Eleven impenetrable particles of unequal masses

Point particles of masses 4, 4, 3, 3, 3, 3, 4, 3, 3, 4 and 4 keep that order in a hard box of length 1. H = −Σ(1/mᵢ)∂ᵢ², and ψ vanishes at every contact, so this is a billiard in an 11-simplex. Bound its ground energy E, in units of π².

Bounds are rounded outwards (lower ones down, upper ones up). Percentages come from the printed bounds.

Equal masses m are free fermions with E = 506/m, and adding mass lowers E, so 253/2 ≤ E ≤ 506/3.

Let s₀, …, s₁₁ be the gaps. Their product φ is positive, and its local energy Hφ/φ, whose minimum is a lower bound (Barta), is 1/(2s₀s₁) + 1/(2s₁s₂) + 2/(3s₂s₃) + 2/(3s₃s₄) + 2/(3s₄s₅) + 2/(3s₅s₆) + 1/(2s₆s₇) + 2/(3s₇s₈) + 2/(3s₈s₉) + 1/(2s₉s₁₀) + 1/(2s₁₀s₁₁). Apply AM–GM with the weights (8, 5, 7, 6, 7, 7, 6, 7, 7, 5, 8)/73. The resulting monomial is least at s = (8, 13, 12, 13, 13, 14, 13, 13, 14, 12, 13, 8)/146, so π²E ≥ 8×73³/(8¹⁶·12²⁴·13⁷⁸·14²⁸·18⁶·20¹⁰·21³⁵·24⁶·32¹⁶)^(1/73), or E ≥ 90.67.

Dropping the kinetic energy of every (k + 1)-th particle turns it into a wall that may stand anywhere. A block between walls costs e/length², and by Hölder the blocks together cost at least (Σ∛e)³. Unequal blocks are triangles and tetrahedra, certified by finite elements. Their e and all cube roots are rounded down.

k | frozen particles | blocks' masses and e | cost
1 | 1, 3, 5, 7, 9, 11 | (4) 1/4; (3) 1/3; (3) 1/3; (3) 1/3; (4) 1/4 | (0.629 + 0.693 + 0.693 + 0.693 + 0.629)³ ≥ 37.15
1 | 2, 4, 6, 8, 10 | (4) 1/4; (3) 1/3; (3) 1/3; (4) 1/4; (3) 1/3; (4) 1/4 | (0.629 + 0.693 + 0.693 + 0.629 + 0.693 + 0.629)³ ≥ 62.38
2 | 1, 4, 7, 10 | (4, 3) 1.450; (3, 3) 5/3; (3, 3) 5/3; (4) 1/4 | (1.131 + 1.185 + 1.185 + 0.629)³ ≥ 70.44
2 | 2, 5, 8, 11 | (4) 1/4; (3, 3) 5/3; (3, 4) 1.450; (3, 4) 1.450 | (0.629 + 1.185 + 1.131 + 1.131)³ ≥ 67.71
2 | 3, 6, 9 | (4, 4) 5/4; (3, 3) 5/3; (4, 3) 1.450; (4, 4) 5/4 | (1.077 + 1.185 + 1.131 + 1.077)³ ≥ 89.31
3 | 1, 5, 9 | (4, 3, 3) 4.237; (3, 4, 3) 4.304; (4, 4) 5/4 | (1.618 + 1.626 + 1.077)³ ≥ 80.67
3 | 2, 6, 10 | (4) 1/4; (3, 3, 3) 14/3; (4, 3, 3) 4.237; (4) 1/4 | (0.629 + 1.671 + 1.618 + 0.629)³ ≥ 94.01
3 | 3, 7, 11 | (4, 4) 5/4; (3, 3, 3) 14/3; (3, 3, 4) 4.237 | (1.077 + 1.671 + 1.618)³ ≥ 83.22
3 | 4, 8 | (4, 4, 3) 3.888; (3, 3, 4) 4.237; (3, 4, 4) 3.888 | (1.572 + 1.618 + 1.572)³ ≥ 107.9

Each particle moves in k of its k + 1 rows, so E ≥ 37.15 + 62.38 ≥ 99.53, E ≥ (70.44 + 67.71 + 89.31)/2 ≥ 113.7 and E ≥ (80.67 + 94.01 + 83.22 + 107.9)/3 ≥ 121.9. From above, try Πsᵃ, with a power a for each gap.

gap | adjacent Σ1/m | a | Σ(1/m)/(2a − 1) | mean s
s₀ | 1/4 | 5/4 | 1/6 | 3.5/47 = 0.074
s₁ | 1/4 + 1/4 = 1/2 | 3/2 | 1/4 | 4/47 = 0.085
s₂ | 1/4 + 1/3 = 7/12 | 3/2 | 7/24 | 4/47 = 0.085
s₃ | 1/3 + 1/3 = 2/3 | 3/2 | 1/3 | 4/47 = 0.085
s₄ | 1/3 + 1/3 = 2/3 | 3/2 | 1/3 | 4/47 = 0.085
s₅ | 1/3 + 1/3 = 2/3 | 3/2 | 1/3 | 4/47 = 0.085
s₆ | 1/3 + 1/4 = 7/12 | 3/2 | 7/24 | 4/47 = 0.085
s₇ | 1/4 + 1/3 = 7/12 | 3/2 | 7/24 | 4/47 = 0.085
s₈ | 1/3 + 1/3 = 2/3 | 3/2 | 1/3 | 4/47 = 0.085
s₉ | 1/3 + 1/4 = 7/12 | 3/2 | 7/24 | 4/47 = 0.085
s₁₀ | 1/4 + 1/4 = 1/2 | 3/2 | 1/4 | 4/47 = 0.085
s₁₁ | 1/4 | 5/4 | 1/6 | 3.5/47 = 0.074

With Σ(2a + 1) = 47 and the fourth column's sum, Dirichlet's integral gives π²E ≤ 46×45×(10/3)/4. A polynomial factor improves on it:

degree | terms | E ≤ | excess over 126.5 | time
0 | 1 | 174.8 | 38% | 8 ms
1 | 12 | 172.0 | 36% | 9 ms
2 | 78 | 161.4 | 28% | 20 ms
3 | 364 | 157.9 | 25% | 0.4 s

So 126.5 ≤ E ≤ 157.9, where the lower bound is the equal-mass one, which no later step beats. The last trial state has the mean gaps (0.065, 0.082, 0.086, 0.090, 0.090, 0.090, 0.087, 0.087, 0.090, 0.086, 0.082, 0.065).